Is there a gap in a qutrit chain with the moves 01 ↔ 10 ↔ 20 and 11 ↔ 12?

Each site of an infinite chain has the states |0⟩, |1⟩, |2⟩, and H = Σhᵢ, where hᵢ acts on 2 consecutive sites as P₁ + P₂ + P₃, with orthogonal projectors on
P₁: |01⟩ − 2|10⟩ + |20⟩
P₂: |11⟩ + 2|12⟩
P₃: |02⟩
Bound Δ, the infimum of the positive spectrum over all finite defects and domain walls between zero-energy states.

All bounds are rounded outwards (lower ones down, upper ones up). The percentage width comes from the printed bounds, as does the percentage after “at least”, which is rounded down.

The moves conserve the count N(1) + N(2). Up to period 3, the repeating patterns on which no term acts are 0 and 2.

Upper bounds. H maps a finite defect in such patterns only to other shapes and positions of it, and any positive level among these is at least Δ (z is the Bloch phase per step, tried at ±1). A search of hundreds of defects for low levels gave these examples:
- …000 222… cannot move. On it H = 1.
- …000 1 000… and …000 2 000… form a closed class, which travels in steps of 1. On it 6H = [[5−2z−2z⁻¹,1−2z⁻¹], [1−2z,7]]. At z = 1 the lowest level is (4 − √10)/6 ≤ 0.1397.

On 3 sites, h₁+h₂ splits the strings on which it acts into connected classes:
001 010 020 100 200: [[1,−2,1,0,0], [−2,5,−2,−2,1], [1,−2,7,0,0], [0,−2,0,4,−2], [0,1,0,−2,1]]/6, characteristic polynomial x²(x − 1)(18x² − 36x + 13), eigenvalues 0 (×2), (6 − √10)/6, 1, (6 + √10)/6
002 (and 2 more with this spectrum): 1
the 10 strings connected to 011: characteristic polynomial x²(x − 1)⁴(36x² − 72x + 1)(6x² − 12x + 5), eigenvalues 0 (×2), (6 − √35)/6, (6 − √6)/6, 1 (×4), (6 + √6)/6, …
111 112 121 122: [[2,2,2,0], [2,5,0,2], [2,0,4,0], [0,2,0,4]]/5, characteristic polynomial x(x − 1)(5x² − 10x + 4), eigenvalues 0, (5 − √5)/5, 1, (5 + √5)/5
211 212: [[1,2], [2,4]]/5, eigenvalues 0, 1

Lower bounds. Let εₘ be the least nonzero level of m consecutive terms with open ends. Terms more than 1 apart commute, so their products are ≥ 0, and ‖h‖ ≤ 1. Squaring the block and adding its translates, as Knabe did, then gives Δ ≥ (mεₘ − 1)/(m − 1), which no length below makes positive. More flexibly, a semidefinite program makes Σᵢⱼhᵢhⱼ/(m − |i − j|) − γΣhᵢ/m + Y⊗1 − 1⊗Y ≥ 0 on the block, where Y acts on the excited states of m − 1 terms, within each class of strings that they connect. Over all translates Y cancels and only distant products are missing, so H² ≥ γH and Δ ≥ γ.
m | largest matrix | εₘ ≥ | in the class of | unknowns in Y | γ | seconds
2 | 10 | 0.0139 | 011 | 3 | fails (≈ −0.44) | 0.03
3 | 28 | 0.0139 | 0111 | 52 | fails (≈ −0.0097) | 0.07
4 | 76 | 0.0139 | 01111 | 619 | 0.0163 | 0.7
5 | 232 | 0.0139 | 011111 | 6132 | 0.0168 | 45

What mattered at m = 4. Each version of that inequality is limited by a worst block state (uncertified), whose products at distance 0, 1, … add up to about the best γ, in units of its energy. With Y = 0 it has ≈0, ≈0, 50, 50% of its energy on successive terms, whereas Y forces equal shares.
version | % of its energy in the leading parts of h | products by distance | γ
Y = 0 | P₁: 50, P₃: 43, P₂: 7 | 1.000, −1.315, ≈0, ≈0 | none
no products beyond distance 1 | P₁: 55, P₃: 40, P₂: 5 | 1.000, −1.114 | none
full | P₁: 55, P₃: 38, P₂: 7 | 1.0000, −1.0554, 0.0699, 0.0019 | 0.0163

So 0.0168 ≤ Δ ≤ 0.1397, a width of 88% of the upper bound. The level ε₅ ≤ 0.0140, with ≈0, ≈0, ≈0, 50, 50% of its energy on successive terms, lies at least 16% below Δ: the ends put it inside the bulk gap.